Deep tunnelling of SiCl₃ in 1,1,1,2-tetrachlorodisilane

The SiCl₃ group of 1,1,1,2-tetrachlorodisilane (SMILES Cl[SiH2][Si](Cl)(Cl)Cl) turns about its Si–Si bond. In cm⁻¹, on 2π-periodic functions,

H = −0.27 d²/dφ² + V, V = 472(1 − cos 3φ)/2 + 6(1 − cos 6φ)/2.

V was fitted to MP2/def2-TZVP energies along a relaxed scan, and F = 0.27 comes from the reduced moment of inertia; the rounded numbers define H.

The ground state, of energy E₀, has period 2π/3. The lowest level whose state gains a phase exp(2πi/3) over that angle lies higher by δ. Bound δ without subtracting two energies. All claims are about this model, not about experiment.

Bounds on E₀, δ and the integrals M and R are rounded outwards (lower ones down, upper ones up), but the tabulated q± and ψ± to the nearest. Ratios, percentages and bounds on δ come from the printed numbers.

Put θ = 3φ, let ψ be the ground state, and write M = ∫ψ² dθ and R = ∫ψ⁻² dθ over one period. Write the other state as fψ, with f(θ + 2π) = exp(2πi/3)f(θ). Then δ = min 2.43∫ψ²|f′|²/∫ψ²|f|². Over any period f changes by √3|f|, so by Cauchy–Schwarz 3|f|² ≤ R∫ψ²|f′|², and δ ≥ 7.29/(MR). Since 4·6 < 472, V rises all the way from θ = 0 to π, and ψ falls. Now try f = 1 + (exp(2πi/3) − 1)t, with t(θ) = R⁻¹∫₀^θ ψ⁻². It has |f|² = 1 − 3t(1 − t), and ψ²t ≤ θ/R up to π, so ∫ψ²|f|² ≥ M − 3π²/R and δ ≤ 7.29/(MR − 3π²).

A rough E₀ is enough. With c = cos θ, exp(7c) has local energy 122.93 − 218.99c + 113.07c² ≥ 16.89, which is Barta's lower bound. The state cos^28(θ/2) has ⟨c⟩ = 28/29 and energy 2.43·28²/220 + 472/58 + 6·57/(29·30) ≈ 8.660 + 8.138 + 0.393. So 16.89 ≤ E₀ ≤ 17.2.

Start at the barrier top with ψ = 1, ψ′ = 0, and follow ψ″ = qψ, q = (V − E₀)/2.43, into the well. By Sturm's comparison a larger q makes ψ larger. On 6 steps of 30°, use q₊ = (max V − 16.89)/2.43 or q₋ = (min V − 17.2)/2.43, with values of ψ± at each step's end:

θ | V | q₋ | q₊ | ψ₋ | ψ₊
180° to 150° | 472.0 to 441.9 | 174.8 | 187.3 | 507 | 647
150° to 120° | 441.9 to 358.5 | 140.5 | 174.9 | 266000 | 669000
120° to 90° | 358.5 to 242.0 | 92.51 | 140.6 | 4.56×10⁷ | 3.52×10⁸
90° to 60° | 242.0 to 122.5 | 43.33 | 92.64 | 1.76×10⁹ | 6.06×10¹⁰
60° to 30° | 122.5 to 33.1 | 6.551 | 43.46 | 1.17×10¹⁰ | 2.35×10¹²
30° to 0° | 33.1 to 0.0 | −7.078 | 6.678 | held | 1.57×10¹³

The first entries are cosh(13.22π/6) and cosh(13.69π/6). ψ₋ is held constant from the step on which it would turn down, since the true ψ keeps rising. Integrating exactly, M ≤ 2∫ψ₊² ≤ 8.05×10²⁵ and R ≤ 2∫ψ₋⁻² ≤ 0.1513, which already proves δ ≥ 5.98×10⁻²⁵ cm⁻¹. The table refines the steps, and its starred rows use 17.1835 ≤ E₀ ≤ 17.1837, from 21 plane waves and a Schur complement.

steps | M | R | δ | upper/lower | time
6 | [1.87×10²⁰, 8.05×10²⁵] | [0.1461, 0.1513] | [5.98×10⁻²⁵, 2.67×10⁻¹⁹] | 450000 | 1 ms
20 | [2.91×10²², 1.42×10²⁴] | [0.14614, 0.14666] | [3.50×10⁻²³, 1.72×10⁻²¹] | 49 | 3 ms
100 | [1.39×10²³, 3.15×10²³] | [0.146174, 0.146268] | [1.58×10⁻²², 3.59×10⁻²²] | 2.3 | 7 ms
500 | [1.89×10²³, 2.32×10²³] | [0.146186, 0.146245] | [2.14×10⁻²², 2.64×10⁻²²] | 1.23 | 30 ms
2500 | [2.01×10²³, 2.18×10²³] | [0.146189, 0.146241] | [2.28×10⁻²², 2.49×10⁻²²] | 1.092 | 200 ms
2500* | [2.017×10²³, 2.081×10²³] | [0.1462364, 0.1462382] | [2.395×10⁻²², 2.472×10⁻²²] | 1.032 | 200 ms
20000* | [2.0448×10²³, 2.0528×10²³] | [0.14623720, 0.14623745] | [2.4284×10⁻²², 2.4380×10⁻²²] | 1.0040 | 1.4 s

At 2500 steps the rough E₀ accounts for 64% of ln(upper/lower). In the end E₀ is known to 0.0002 cm⁻¹ and δ to 9.6×10⁻²⁵, or 0.40% of itself; subtraction would need both levels to 27 digits (uncertified, it gives 2.4332×10⁻²²). Half a tunnelling period of the SiCl₃ group in 1,1,1,2-tetrachlorodisilane is about 6.9×10¹⁰ s. Mathieu's deep-well formula 14.58·√(2/π)·s^(3/4)·exp(−4√s), with s = 472/2.43 ≈ 194.239 and the term 6(1 − cos 6φ)/2 ignored, gives 3.72×10⁻²², or 1.53 times the lower bound.

Gaps and ratios use the printed bounds unless stated. Intermediate decimals and uncertified values are each rounded from full precision. The final bounds are the row with 20000 steps, and the worked staircase is the first row.